Onsager's lower bound for Md¹⁵⁺

The mendelevium ion Md¹⁵⁺ has 86 electrons and a fixed nucleus, with H = Σᵢ(−½∇ᵢ² − 101/rᵢ) + W (continuum, nonrelativistic, atomic units), where W sums 1/rᵢⱼ over 3655 pairs. Bound its lowest energy E by replacing W with a one-electron potential.

Bounds are rounded outwards (lower ones down, upper ones up). Gaps and percentages come from the printed numbers.

The Hartree–Fock determinant [Xe] 4f¹⁴ 5d¹⁰ 5f⁸ ⁷F gives E ≤ −31964. Its repulsion, 11055, is a spherical Hartree energy of 11549 less X = 494 for exchange and self-interaction. Dropping W leaves hydrogenic shells with 2, 8, 18, 32 and 26 electrons, so E ≥ −101²(2/2 + 8/8 + 18/18 + 32/32 + 26/50) ≥ −46109.

Smear each electron into a unit cloud ∝ exp(−|x − xᵢ|²/s²). By Newton's theorem two clouds repel by at most 1/rᵢⱼ, and the 86 clouds minus any screening charge σ have positive Coulomb energy, a square that we drop. If σ is a sum of Gaussians with charges q and radii a,

W ≥ Σᵢu(rᵢ) − D,  u(r) = Σq erf(r/√(a² + s²))/r − 1/(√(2π)s),  D = ΣΣqq′/√(π(a² + a′²)).

The electrons are now independent, so E is at least the sum of the 86 lowest levels of −½∇² − 101/r + u, less D. One Gaussian, with q = 68.7, a = 0.19 and s = 0.05, makes u = 68.7 erf(r/√0.0386)/r − 1/(0.05√(2π)) and D = 68.7²/(0.19√(2π)) ≤ 9909.92. Sturm counts bound the levels from below, per electron: 1s² −4714.92, 2s² −902.02, 2p⁶ −898.26, 3s² −240.34, 3p⁶ −233.68, 3d¹⁰ −219.43, 4s² −82.28, 4p⁶ −77.12, 4d¹⁰ −66.01, 4f¹⁴ −47.18, 5s² −46.25, 5p⁶ −44.06, 5d¹⁰ −39.66, 5f⁸ −32.88, so E ≥ −23664.90 − 9909.92 ≥ −33575.

Mean radii run from 0.015 to 0.82, so let each electron take, at each r, the allowed s that makes u largest. Each row refits the parameters (the first four rows start from the later ones), and its gap is measured from −31964.

Gaussians in σ | total charge | allowed widths | E ≥ | gap | gap/X | seconds
1 | 68.7 | 0.05 | −33575 | 1611 | 3.26 | 0.6
5 | 85.92 | 0.04 | −32966 | 1002 | 2.03 | 0.7
4 | 85.7 | 0.024, 0.081 | −32622 | 658 | 1.33 | 1
5 | 85.7 | 0.018, 0.044, 0.12 | −32535 | 571 | 1.16 | 1
1 | 67.7 | all | −33292 | 1328 | 2.69 | 0.5
2 | 79.7 | all | −32551 | 587 | 1.19 | 0.5
3 | 84.9 | all | −32459 | 495 | 1.00 | 2
4 | 85.7 | all | −32444 | 480 | 0.972 | 2
5 | 85.8 | all | −32442 | 478 | 0.968 | 2

Of the first row's gap, more Gaussians alone remove 38%, free widths alone 18%, and both 70%.

With the single width 0.04, (q, a) = (0.82, 0.037), (4.5, 0.05), (13.6, 0.088), (34.3, 0.22), (32.7, 0.61) gives D ≤ 10943.52 and, per electron, the lower bounds 1s² −4626.31, 2s² −844.60, 2p⁶ −832.71, 3s² −229.38, 3p⁶ −219.43, 3d¹⁰ −196.92, 4s² −73.58, 4p⁶ −68.35, 4d¹⁰ −57.48, 4f¹⁴ −41.41, 5s² −30.73, 5p⁶ −28.50, 5d¹⁰ −24.26, 6s² −19.25, 5f⁶ −18.95, so E ≥ −22021.68 − 10943.52 ≥ −32966.

The last row's (q, a) = (1.6, 0.014), (5.1, 0.038), (14.2, 0.092), (32.9, 0.23), (32, 0.59) gives D ≤ 11456.10 (the unrounded sum of self-energies near 72.9, 273, 874, 1877, 692 and cross terms near 227, 275, 258, 97.9, 821, 812, 311, 2128, 859, 1876). At a few radii, with one term for each Gaussian and the smeared electron's self-energy last, adding the terms as rounded:

r | best s | u(r) | screened charge 101 − ru
0.01 | 0.010 | 94 + 143 + 172 + 161 + 61 − 40 = 591 | 95.1
0.03 | 0.016 | 51 + 118 + 166 + 160 + 61 − 25 = 531 | 85.1
0.1 | 0.035 | 16.0 + 50.7 + 120.6 + 150.3 + 60.5 − 11.4 = 386.7 | 62.3
0.3 | 0.082 | 5.3 + 17.0 + 47.3 + 100.6 + 55.9 − 4.9 = 221.2 | 34.6
1 | 0.31 | 1.60 + 5.10 + 14.20 + 32.89 + 30.92 − 1.29 = 83.42 | 17.6

Its lowest levels, beside those of the bare nucleus:

subshell | electrons | −101²/2n² | level ≥ | running sum
1s | 2 | −5101 | −4523.55 | −9047.10
2s | 2 | −1275 | −813.90 | −10674.90
2p | 6 | −1275 | −792.20 | −15428.10
3s | 2 | −567 | −221.45 | −15871.00
3p | 6 | −567 | −210.21 | −17132.26
3d | 10 | −567 | −188.69 | −19019.16
4s | 2 | −319 | −67.28 | −19153.72
4p | 6 | −319 | −61.82 | −19524.64
4d | 10 | −319 | −51.43 | −20038.94
4f | 14 | −319 | −36.85 | −20554.84
5s | 2 | −204 | −23.29 | −20601.42
5p | 6 | −204 | −20.97 | −20727.24
5d | 10 | −204 | −16.74 | −20894.64
5f | 8 | −204 | −11.40 | −20985.84

So E ≥ −20985.84 − 11456.10 ≥ −32442, and the gap of 478 is 1.5% of the upper bound's size and 4.3% of the repulsion. Deleting each Gaussian in turn, without refitting, costs 69, 345, 1251, 2504 and 780.

Evaluating each step in the determinant splits the gap (uncertified):

source | first row | last row
smearing | 650 | 207
square: clouds about their spherical mean | 378 | 266
square: that mean minus σ | 496 | 2
the rest: orbital relaxation, mesh and rounding | 87 | 3

The hole energy, u minus the potential of σ, stands in for exchange. Per electron:

orbital | ⟨r⟩ | s there | exchange | hole energy | ratio
1s | 0.015 | 0.012 | −35.7 | −54.6 | 1.5
2s | 0.062 | 0.025 | −15.1 | −26.1 | 1.7
2p | 0.053 | 0.023 | −15.0 | −29.0 | 1.9
3s | 0.15 | 0.047 | −7.88 | −14.2 | 1.8
3p | 0.15 | 0.047 | −7.75 | −15.0 | 1.9
3d | 0.13 | 0.042 | −7.63 | −15.9 | 2.1
4s | 0.32 | 0.087 | −4.31 | −7.87 | 1.8
4p | 0.32 | 0.087 | −4.15 | −8.01 | 1.9
4d | 0.31 | 0.085 | −3.90 | −8.08 | 2.1
4f | 0.29 | 0.080 | −3.52 | −8.08 | 2.3
5s | 0.64 | 0.18 | −2.07 | −3.93 | 1.9
5p | 0.66 | 0.19 | −1.93 | −3.85 | 2.0
5d | 0.71 | 0.20 | −1.63 | −3.59 | 2.2
5f | 0.82 | 0.24 | −1.28 | −3.02 | 2.4

Summed over the determinant's electrons, hole energies overshoot exchange by 38, 106, 139, 136 and 49 in shells n = 1, 2, 3, 4 and 5. The gap is 45 times the 5f orbital's binding energy, 10.6, far too coarse for ionization energies.